Order of two Bloch levels at Γ in an orthorhombic lattice with space group P2₁2₁2

A particle in the infinite continuum has H = −∇² + V, with

V = −0.2 C₁ − 0.2 C₂ + 0.2 C₃ − 0.2 C₄
C₁ = cos z
C₂ = cos x cos y
C₃ = cos y sin z
C₄ = sin 2x sin y

The coordinates are the phases bᵢ·r of the cell's reciprocal basis, so ∇² = ∂x² + 1.5∂y² + 2∂z², with energies in units of ħ²b₁²/2m. Reciprocal vectors G = (h, j, l) have integer entries, and |G|² = h² + 1.5j² + 2l².

At Bloch vector k = (0, 0, 0), sector A is even under (x, y, z) → (−x, −y, z), and odd under (−x + π, y + π, −z). Sector B is even under (−x + π, y + π, −z), and odd under (−x, −y, z). Bound their lowest levels, E_A and E_B, and Δ = E_B − E_A.

Bounds and percentage ranges are rounded outwards (lower limits down, upper ones up). Percentages, and bounds on Δ for this V, come from the printed numbers.

Term by term V ≥ −(0.2×1 + 0.2×1 + 0.2×1 + 0.2×1) = −0.8, and subdividing the cell proves V ≥ v = −0.502.

Sector A has symmetrized waves of kinetic energy 1, 1.5, 2, …, of which twelve are needed.

function | kinetic energy t | mean square
f₁ = cos x | 1 | 1/2
f₂ = cos y | 1.5 | 1/2
f₃ = sin z | 2 | 1/2
f₄ = sin x sin y | 2.5 | 1/4
f₅ = cos x cos z | 3 | 1/4
f₆ = cos y cos z | 3.5 | 1/4
f₇ = cos x cos y sin z | 4.5 | 1/8
f₈ = cos 2x cos y | 5.5 | 1/4
f₉ = cos x cos 2y | 7 | 1/4
f₁₀ = cos 2y sin z | 8 | 1/4
f₁₁ = sin 2x sin 2y | 10 | 1/4
f₁₂ = sin 3x sin y | 10.5 | 1/4

C₁f₁ = f₅
C₂f₁ = (1/2) f₂ + (1/2) f₈
C₃f₁ = f₇
C₄f₁ = (1/2) f₄ + (1/2) f₁₂
Vf₁ = −0.1 f₂ − 0.1 f₄ − 0.2 f₅ + 0.2 f₇ − 0.1 f₈ − 0.1 f₁₂
C₁f₂ = f₆
C₂f₂ = (1/2) f₁ + (1/2) f₉
C₃f₂ = (1/2) f₃ + (1/2) f₁₀
C₄f₂ = (1/2) f₁₁
Vf₂ = −0.1 f₁ + 0.1 f₃ − 0.2 f₆ − 0.1 f₉ + 0.1 f₁₀ − 0.1 f₁₁

So f₁ has energy θ = 1, and squared couplings (after normalization) w₂ = 0.1² = 0.01, w₄ = 0.1²/2 = 0.005, w₅ = 0.2²/2 = 0.02, w₇ = 0.2²/4 = 0.01, w₈ = 0.1²/2 = 0.005 and w₁₂ = 0.1²/2 = 0.005. Orthogonal to f₁ and f₂, H ≥ t + v ≥ 2 − 0.502 = 1.498. So E = 0.957 is a lower bound if the Schur complement of H − E on f₁ and f₂ is nonnegative. Each other function lowers that by at most the product of its couplings over t + v − E, which leaves 1/2 × [[a, b], [b, c]], with
a = 0.043 − 0.005/1.041 − 0.02/1.541 − 0.01/3.041 − 0.005/4.041 − 0.005/9.041 ≥ 0.0201
c = 0.543 − 0.01/0.541 − 0.02/2.041 − 0.005/5.541 − 0.005/6.541 − 0.005/8.541 ≥ 0.5124
b = −0.1
As a > 0 and ac ≥ b², E_A ≥ 0.957. From above, f₁ + u f₂ has energy (1 − 0.2 u + 1.5 u²)/(1 + u²), and u = 0.19 gives E_A ≤ 0.981.

Sector B starts at t = 1, 2.5, 3, …, of which eleven are needed.

function | t | mean square
g₁ = sin x | 1 | 1/2
g₂ = cos x sin y | 2.5 | 1/4
g₃ = sin x cos z | 3 | 1/4
g₄ = sin x cos y sin z | 4.5 | 1/8
g₅ = cos x sin y cos z | 4.5 | 1/8
g₆ = sin 2x cos y | 5.5 | 1/4
g₇ = sin 2x cos y cos z | 7.5 | 1/8
g₈ = sin x cos 2z | 9 | 1/4
g₉ = cos 3x sin y | 10.5 | 1/4
g₁₀ = sin x cos y sin 2z | 10.5 | 1/8
g₁₁ = cos 3x sin y cos z | 12.5 | 1/8

C₁g₁ = g₃
C₂g₁ = (1/2) g₆
C₃g₁ = g₄
C₄g₁ = (1/2) g₂ − (1/2) g₉
Vg₁ = −0.1 g₂ − 0.2 g₃ + 0.2 g₄ − 0.1 g₆ + 0.1 g₉
C₁g₃ = (1/2) g₁ + (1/2) g₈
C₂g₃ = (1/2) g₇
C₃g₃ = (1/2) g₁₀
C₄g₃ = (1/2) g₅ − (1/2) g₁₁
Vg₃ = −0.1 g₁ − 0.1 g₅ − 0.1 g₇ − 0.1 g₈ + 0.1 g₁₀ + 0.1 g₁₁

Here θ = 1, and w₂ = 0.1²/2 = 0.005, w₃ = 0.2²/2 = 0.02, w₄ = 0.2²/4 = 0.01, w₆ = 0.1²/2 = 0.005 and w₉ = 0.1²/2 = 0.005. Keeping g₁ and g₃, with E = 0.98 below 2.5 − 0.502:
a = 0.02 − 0.005/1.018 − 0.01/3.018 − 0.005/4.018 − 0.005/9.018 ≥ 0.00997
c = 1.01 − 0.0025/3.018 − 0.0025/6.018 − 0.005/7.518 − 0.0025/9.018 − 0.0025/11.018 ≥ 1.00758
b = −0.1
As a > 0 and ac ≥ b², E_B ≥ 0.98. From above, g₁ + u g₃ has energy (1 − 0.2 u + 1.5 u²)/(1 + 0.5 u²), and u = 0.1 gives E_B ≤ 0.9901.

So far −0.001 ≤ Δ ≤ 0.0331, which leaves the order open. Now let P project on a sector's n functions of least kinetic energy, listed above or not. Ritz's upper bound ignores the rest. Schur's lower bound keeps the couplings to them, but lowers V to −0.502 among them. Aronszajn's lowers W = V + 0.502 ≥ 0 to WP(PWP)⁻¹PW, and also bounds the second level, which Temple's inequality needs.

sector | n | Ritz (upper) | Schur | Aronszajn | Temple | (upper − best lower)/splitting | time
A | 1 | 1.000 | 0.887 | 0.900 | 0.414 | 514% | 5 ms
A | 3 | 0.981 | 0.957 | 0.958 | 0.891 | 118% | 4 ms
A | 8 | 0.9645 | 0.9626 | 0.9626 | 0.9445 | 9.8% | 5 ms
A | 19 | 0.96333 | 0.96275 | 0.96275 | 0.95357 | 3.0% | 6 ms
A | 44 | 0.96278575 | 0.96278564 | 0.96278564 | 0.96278206 | 0.00057% | 9 ms
B | 1 | 1.000 | 0.976 | 0.977 | 0.955 | 118% | 4 ms
B | 3 | 0.9868 | 0.9816 | 0.9816 | 0.9733 | 27% | 4 ms
B | 7 | 0.98281 | 0.98221 | 0.98221 | 0.97934 | 3.1% | 5 ms
B | 17 | 0.98278 | 0.98221 | 0.98221 | 0.97941 | 2.9% | 6 ms
B | 38 | 0.98224703 | 0.98224669 | 0.98224669 | 0.98224331 | 0.0017% | 10 ms

Hence 0.01946094 ≤ Δ ≤ 0.01946139, and A is lower. Among all the levels at this k (uncertified), E_A is band 2 and E_B is band 3.

First-order perturbation theory gives Δ = 0, missing the splitting. Second order gives 1 − 0.01/0.5 − 0.005/1.5 − 0.02/2 − 0.01/3.5 − 0.005/4.5 − 0.005/9.5 ≈ 0.962172 for A, which is provably too low, by about 3.2% of |Δ|. For B it gives 1 − 0.005/1.5 − 0.02/2 − 0.01/3.5 − 0.005/4.5 − 0.005/9.5 ≈ 0.982172, which is provably too low, by 0.38% to 0.39% of |Δ|.

By Hellmann–Feynman, ⟨C⟩ is a level's slope in that term's amplitude. Every term has mean 0 in f₁ and g₁. The means in the converged states are uncertified, and the last column is proved.

term | mean in state A | in state B | Δ without the term
C₁ | 0.10 | 0.10 | [0.0194, 0.0195]
C₂ | 0.20 | 0.01 | [−0.000001, 0.000001]
C₃ | −0.03 | −0.03 | [0.0190, 0.0191]
C₄ | 0.04 | 0.04 | [0.0196, 0.0197]